The one-dimensional exponential model of He–H–H

Four electrons on a continuous line repel by w(r) = exp(−r/2), in atomic units. Fixed nuclei of charges 2, 1 and 1 at x = −4, 0 and 4 attract each with v(x) = −2 exp(−|x + 4|/2) − exp(−|x|/2) − exp(−|x − 4|/2). E is the lowest singlet, and E′ the lowest triplet. Nuclear repulsion is not included.

Bounds, including those on v, orbital energies and Onsager's cost, are rounded outwards (lower ones down, upper ones up). Gaps and the percentage recovered come from the printed numbers.

Cutting the line at ±15 with Neumann conditions can only lower E, and v ≥ −0.009 outside. With one, two, three or four electrons out there, their repulsion dropped and the rest bounded as below, the energy is at least −3.130 − 0.009 = −3.139, −2.409 − 2 × 0.009 = −2.427, −1.483 − 3 × 0.009 = −1.510 or −4 × 0.009 = −0.036. So a lower bound for |x| < 15 holds on the whole line, up to −3.139.

At the nuclei, v(−4) = −2 − exp(−2) − exp(−4) = −2.154, v(0) = −2 exp(−2) − 1 − exp(−2) = −1.406 and v(4) = −2 exp(−4) − exp(−2) − 1 = −1.172. Inside the cuts, orbitals 1 to 6 have energies of at least −1.483, −1.052, −0.817, −0.695, −0.440, −0.260. Dropping w gives E ≥ −2 × 1.483 − 2 × 1.052 = −5.070.

Onsager: w is positive definite, so the four electrons with countercharges 1.4, 0.8 and 0.7 at −4, 0 and 4 have energy ≥ 0, self-terms included. In place of their repulsion, v becomes −0.6 exp(−|x + 4|/2) − 0.2 exp(−|x|/2) − 0.3 exp(−|x − 4|/2), at a cost of ½(4 + 1.4² + 0.8² + 0.7²)w(0) + 1.68w(4) + 0.98w(8) ≤ 3.791. The new levels inside the cuts give E ≥ −2 × 0.358 − 2 × 0.209 − 3.791 = −4.925, recovering 10% of w's effect (about 1.49).

A preliminary trial state gives E ≤ −3.57. Bazley's inequality w ≥ P[P(w + c)⁻¹P]⁻¹P − c holds for any projection P and shift c > 0. If P keeps the orbital products with energy under the cutoff −3.57 + 6c, all others stay at or above −3.57, and a finite matrix gives the bound. Projected singly, the pairs in the orbitals (1,1,2,2), even or odd under exchange, would trade means for harmonic means:
pair | number | ⟨w⟩ | 1/⟨1/(w + 0.05)⟩ − 0.05
(1,1) even | 1 | 0.651 | 0.563
(1,2) odd | 3 | 0.249 − 0.037 ≈ 0.212 | 0.150
(1,2) even | 1 | 0.249 + 0.037 ≈ 0.286 | 0.169
(2,2) even | 1 | 0.504 | 0.314
First order is about −5.070 + 0.651 + 3 × 0.212 + 0.286 + 0.504 ≈ −2.993. The cutoff −3.27 keeps 90 singlets and gives −3.609. The best trial state's main configurations in the first eight orbitals have these uncertified weights.
orbitals | energy | in that matrix's lowest state | in the best trial state
(1,1,2,3) | −2 × 1.483 − 1.052 − 0.817 = −4.835 | 0.5524 | 0.5497
(1,1,2,4) | −2 × 1.483 − 1.052 − 0.695 = −4.713 | 0.1885 | 0.1834
(1,1,2,2) | −2 × 1.483 − 2 × 1.052 = −5.070 | 0.1127 | 0.1139
(1,1,2,5) | −2 × 1.483 − 1.052 − 0.440 = −4.458 | 0.0299 | 0.0274
(1,1,3,3) | −2 × 1.483 − 2 × 0.817 = −4.600 | 0.0249 | 0.0265
(1,1,4,4) | −2 × 1.483 − 2 × 0.695 = −4.356 | 0.0176 | 0.0172
(1,1,2,6) | −2 × 1.483 − 1.052 − 0.260 = −4.278 | 0.0143 | 0.0132
all others | – | 0.0597 | 0.0687

Rayleigh–Ritz with walls at ±15 gives upper bounds, and gaps are relative to w's effect, 1.49.
c | cutoff | Neumann states | lower | upper | gap | time
0.05 | −3.27 | 90 | −3.609 | −3.570 | 2.6% | 60 ms
0.15 | −2.67 | 266 | −3.592 | −3.576 | 1.1% | 0.11 s
0.3 | −1.77 | 965 | −3.5847 | −3.5785 | 0.42% | 0.48 s
With fewer states, Neumann cuts at ±6 give −3.704 inside but only −4.036 outside, and walls there give −3.433. Neumann cuts at ±9 give −3.589 inside and −3.306 outside, and walls there give −3.576. Altogether −3.5847 ≤ E ≤ −3.5785.

The same method encloses the other state.
state | bound without w (inside the cuts) | main orbitals and weight | lower | upper | minus E
lowest triplet | −4.835 | (1,1,2,3), 53% | −3.5610 | −3.5547 | [0.0175, 0.0300]

Moving the three nuclei gives:
spacings | nuclear repulsion | that plus E | E′ − E (≥ 0 by Lieb–Mattis)
3, 3 | 3w(3) + 2w(6) = 0.7690 | [−3.167, −3.156] | [0.077, 0.099]
3.5, 3.5 | 3w(3.5) + 2w(7) = 0.5817 | [−3.155, −3.144] | [0.036, 0.060]
4, 4 | 3w(4) + 2w(8) = 0.44264 | [−3.1421, −3.1358] | [0.0175, 0.0300]
4.5, 4.5 | 3w(4.5) + 2w(9) = 0.3384 | [−3.141, −3.129] | [0, 0.024]
5.5, 5.5 | 3w(5.5) + 2w(11) = 0.2000 | [−3.138, −3.125] | [0, 0.015]